Free energy of the spin-½ transverse-field Ising antiferromagnet on the bilayer square lattice with two types of bond at T = 2

The infinite bilayer square lattice has sites A and B in each cell (x,y). With a bare letter meaning cell 0, the bonds of type 1 are the translates of A–A(1,0), A–A(0,1), B–B(1,0) and B–B(0,1); those of type 2 are the translates of A–B. Each site has Pauli matrices X, Y, Z, and H is the sum of XᵢXⱼ over bonds of type 1, (1/2) XᵢXⱼ over bonds of type 2 and −Zᵢ over sites. Bound f = −T ln tr e^(−H/T) per site.

Bounds are rounded outwards (lower ones down, upper ones up). Gaps and their scale Δ come from the printed numbers, and Δ is rounded up.

Cover the lattice with copies of a tile of N sites. The product of their Gibbs states gives Nf ≤ −T ln tr e^(−H_tile/T) + ⟨cut bonds⟩ (Gibbs–Bogoliubov). For a lower bound, put bonds related by H's symmetries in one class, and divide each coupling in the tile by the share of its class that the tiles keep. H is then the mean of that tiling's symmetric images, and as f is concave in H, Nf is at least the scaled tile's free energy.

The tile 1 = A, 2 = B has these levels.
even number of ↓: on ↑↑, ↓↓, [−2, 1/2; 1/2, 2] gives −√17/2, √17/2
odd number of ↓: on ↑↓, ↓↑, [0, 1/2; 1/2, 0] gives −1/2, 1/2
The trace is e^(1.0308) + e^(1/4) + e^(−1/4) + e^(−1.031) ≈ 5.223, and the cut bonds average zero, so f ≤ −1.6530. It lacks a class of bond, and so gives no lower bound.

The tile 1 = A, 2 = B, 3 = A(0,1), 4 = B(0,1), repeated by (1,0) and (0,2), has these levels.
even number of ↓: the characteristic polynomial has the factor E⁴ − 26E² + 89, and the levels are −4.684, −2.014, 0 (×4), 2.014, 4.684
odd number of ↓: −4, (−1 − √17)/2, (1 − √17)/2, −1, 1, (−1 + √17)/2, (1 + √17)/2, 4
With them unrounded, the trace is e^(2.34) + e^(2) + e^(1.28) + e^(1.01) + e^(0.78) + … ≈ 33.90, so f ≤ −1.7617. Scaling 1–3, 2–4 by 4 makes the trace e^(4.77) + e^(4.71) + e^(3.77) + e^(3.71) + e^(0.27) + … ≈ 321.14, so f ≥ −2.8860.

These are the bounds from the tiles found to keep the most squared coupling, with times that leave out that search.
N | bonds kept | f ≥ | f ≤ | time
2 | 1 of 5 | – | −1.6530 | <0.01 s
4 | 4 of 10 | −2.8860 | −1.7617 | <0.01 s
6 | 7 of 15 | −2.7265 | −1.7989 | 0.01 s
8 | 12 of 20 | −2.6126 | −1.8955 | 0.03 s

Now order the sites by y, then x, then letter. Give each a shield, a few earlier sites, and let h be its bonds to earlier sites plus its field. By strong subadditivity, f is at least the mean over sites of ⟨h⟩ − T[S(site and shield) − S(shield)]. Each term alone is at least −T ln λmax(R), where R is e^(−h/T) traced over the site.
A has the earlier neighbours A(−1,0), A(0,−1), and R has eigenvalues 2.255 (×2), 3.386 (×2). Its shield then grows by A(1,−1), B(−1,0), B(0,−1).
B has the earlier neighbours A, B(−1,0), B(0,−1), and R has eigenvalues 2.321 (×4), 2.869 (×2), 4.103 (×2). Its shield then grows by B(1,−1), B(2,−1).
So −ln(3.386 × 4.103) gives f ≥ −2.64. The Markov entropy decomposition instead minimizes that mean over density matrices that agree wherever their images under H's symmetries overlap, with shields grown to k sites. Its gap to the best tiling's f ≤ −1.8955 is given relative to Δ = 1.03, the most that the best lower bound lets f lie below −T ln 2.
k | unknown averages | f ≥ | gap/Δ | time
2 | 45 | −2.5624 | 65% | 0.1 s
3 | 70 | −2.4555 | 54% | 0.1 s
4 | 366 | −2.4222 | 51% | 1 s
5 | 1574 | −2.4126 | 50% | 22 s

These are some uncertified averages in the density matrices that attain those bounds, with a dash where none of them holds the sites.
average | k = 2 | k = 3 | k = 5
⟨XX⟩ on A, A(1,0) | −0.763 | −0.788 | −0.833
⟨XX⟩ on A, B | −0.762 | −0.805 | −0.821
⟨Z⟩ on A | 0.226 | 0.246 | 0.236
⟨XX⟩ on A, A(1,−1) | 0.949 | 0.789 | 0.821
⟨XX⟩ on A(−1,0), A(1,−1) | – | −0.939 | −0.834
⟨XX⟩ on A, B(−1,0) | 0.948 | 0.877 | 0.831

With translations as the only lattice symmetry, k = 3 gives −2.5121. For comparison, the high-temperature series −T ln 2 − (25/16)T⁻¹ − (37/128)T⁻³ is no bound. It is set beside the bounds on f here.
T | k = 3 ≥ | tiles ≤ | series
8 | −5.791 | −5.677 | −5.741
4 | −3.296 | −3.035 | −3.168
2 | −2.456 | −1.895 | −2.204
1 | −2.363 | −1.561 | −2.545
1/2 | −2.362 | −1.498 | −5.784